A particle in a polyiamond of 40 triangles

·· ·· ▲A ▼B ▲C ▼D ▲E ▼F ▲G ··
▼H ▲I ▼J ▲K ▼L ▲M ▼N ▲O ▼P ··
▲Q ▼R ▲S ▼T ▲U ▼V ▲W ▼X ▲Y ▼Z
·· ▲a ▼b ▲c ▼d ▲e ▼f ▲g ▼h ··
·· ·· ▲i ▼j ▲k ▼l ▲m ▼n ·· ··

These equilateral triangles of side 1 are joined along their common edges. Bound the lowest eigenvalue λ₁ of the continuum −∇² with hard walls. How fast do the bounds converge?

Bounds are rounded outwards (lower ones down, upper ones up), and the tabulated levels μ are rounded down. Gaps and errors come from the printed numbers.

The area is 10√3, so Faber–Krahn gives λ₁ ≥ 1.048. Along the three lattice directions, chord lengths ℓ are at most (5, 5, 5) in M, U, V and W; (5, 5, 4) in K, L, N, O, T, X, d, e and f; (5, 4, 4) in C, E, S and c. Each chord costs at least π²/ℓ², |∇ψ|² is 2/3 of the three squared derivatives' sum, and no triangle, listed or not, has a smaller Σ1/ℓ² than the first, so λ₁ ≥ (2π²/3)(1/25 + 1/25 + 1/25) ≥ 0.7895.

Crouzeix–Raviart functions are linear on each triangle and match only at edge midpoints. Their lowest level μ obeys μu = 16u − 4s, where s sums u over the other edges of an edge's two triangles. By Collatz–Wielandt, the largest s/u for any positive u on the 50 inner edges bounds μ from below:

edge | u | s | s/u ≤
AB | 13 | 25 + 22 = 47 | 3.616
AJ | 25 | 13 + 32 + 48 = 93 | 3.720
BC | 22 | 13 + 24 + 45 = 82 | 3.728
CD | 24 | 22 + 45 + 22 = 89 | 3.709
CL | 45 | 22 + 24 + 59 + 63 = 168 | 3.734
DE | 22 | 24 + 19 + 39 = 82 | 3.728
EF | 19 | 22 + 39 + 8 = 69 | 3.632
EN | 39 | 22 + 19 + 59 + 46 = 146 | 3.744
FG | 8 | 19 + 10 = 29 | 3.625
GP | 10 | 8 + 27 = 35 | 3.500
HI | 17 | 32 + 30 = 62 | 3.648
IJ | 32 | 25 + 17 + 30 + 48 = 120 | 3.750
IR | 30 | 17 + 32 + 20 + 42 = 111 | 3.700
JK | 48 | 25 + 32 + 59 + 64 = 180 | 3.750
KL | 59 | 45 + 48 + 64 + 63 = 220 | 3.729
KT | 64 | 48 + 59 + 60 + 73 = 240 | 3.750
LM | 63 | 45 + 59 + 59 + 72 = 235 | 3.731
MN | 59 | 39 + 63 + 72 + 46 = 220 | 3.729
MV | 72 | 63 + 59 + 77 + 71 = 270 | 3.750
NO | 46 | 39 + 59 + 27 + 45 = 170 | 3.696
OP | 27 | 10 + 46 + 45 = 101 | 3.741
OX | 45 | 46 + 27 + 57 + 37 = 167 | 3.712
QR | 20 | 30 + 42 = 72 | 3.600
RS | 42 | 30 + 20 + 60 + 46 = 156 | 3.715
ST | 60 | 64 + 42 + 46 + 73 = 225 | 3.750
Sb | 46 | 42 + 60 + 25 + 45 = 172 | 3.740
TU | 73 | 64 + 60 + 77 + 72 = 273 | 3.740
UV | 77 | 72 + 73 + 72 + 71 = 288 | 3.741
Ud | 72 | 73 + 77 + 58 + 61 = 269 | 3.737
VW | 71 | 72 + 77 + 57 + 60 = 266 | 3.747
WX | 57 | 45 + 71 + 60 + 37 = 213 | 3.737
Wf | 60 | 71 + 57 + 55 + 42 = 225 | 3.750
XY | 37 | 45 + 57 + 16 + 20 = 138 | 3.730
YZ | 16 | 37 + 20 = 57 | 3.563
Yh | 20 | 37 + 16 + 22 = 75 | 3.750
ab | 25 | 46 + 45 = 91 | 3.640
bc | 45 | 46 + 25 + 58 + 38 = 167 | 3.712
cd | 58 | 72 + 45 + 38 + 61 = 216 | 3.725
cj | 38 | 45 + 58 + 16 + 21 = 140 | 3.685
de | 61 | 72 + 58 + 55 + 43 = 228 | 3.738
ef | 55 | 60 + 61 + 43 + 42 = 206 | 3.746
el | 43 | 61 + 55 + 23 + 21 = 160 | 3.721
fg | 42 | 60 + 55 + 22 + 20 = 157 | 3.739
gh | 22 | 20 + 42 + 20 = 82 | 3.728
gn | 20 | 42 + 22 + 11 = 75 | 3.750
ij | 16 | 38 + 21 = 59 | 3.688
jk | 21 | 38 + 16 + 23 = 77 | 3.667
kl | 23 | 43 + 21 + 21 = 85 | 3.696
lm | 21 | 43 + 23 + 11 = 77 | 3.667
mn | 11 | 20 + 21 = 41 | 3.728

So μ ≥ 16 − 4×15/4 = 1, from IJ, JK, KT, MV, ST, Wf, Yh and gn. Liu's bound 1/λ₁ ≤ 1/μ + (0.1893h)² allows for what such functions miss on triangles of side h. With h = 1 it gives λ₁ ≥ 0.9654. From above, take a continuous piecewise linear ψ with these values on the lattice with h = 1/2, where dots lie on the wall:

             ·   ·   ·   ·   ·   ·   ·
           ·   3   5   6   5   4   2   ·
 ·   ·   ·   5   9  11  11   9   6   2   ·
   ·   2   6  10  14  15  14  10   5   ·
     ·   5  10  14  17  17  14   9   ·   ·   ·
   ·   2   6  12  16  18  17  13   7   2   ·
 ·   ·   ·   7  13  16  17  14   9   4   ·
       ·   3   7  12  14  13  10   5   ·
     ·   ·   ·   6   9  10   8   5   ·
           ·   2   4   5   5   3   ·
         ·   ·   ·   ·   ·   ·   ·

With Σψ² = 6050 and Σψψ′ = 16755 over neighbouring pairs, λ₁ ≤ 32(18150 − 16755)/(18150 + 16755) ≤ 1.279. On finer meshes, the same two methods give:

h | edges | μ | lower | upper | gap/upper | time
1/2 | 220 | 1.1508 | 1.1390 | 1.2685 | 10% | 20 ms
1/4 | 920 | 1.180899 | 1.17778 | 1.22571 | 3.9% | 30 ms
1/8 | 3760 | 1.1928965 | 1.19210 | 1.21075 | 1.5% | 0.1 s
1/16 | 15200 | 1.197797 | 1.197596 | 1.205121 | 0.62% | 1.4 s (also bounding λ₂ to λ₅)

Given λ₂ ≥ 2.87 from the last mesh, Lehmann–Goerisch with 2817 quartic functions narrows this to 1.201325 ≤ λ₁ ≤ 1.201355.

Against λ₁ ≈ 1.201340, halving h divides the lower bound's error by 2.65, 2.55 and 2.47 in turn, and the upper bound's by 2.76, 2.59 and 2.49. The widest corners are 300°, where ψ grows as r^(3/5), so the factor should tend to 2^(6/5) = 2.30 rather than 4.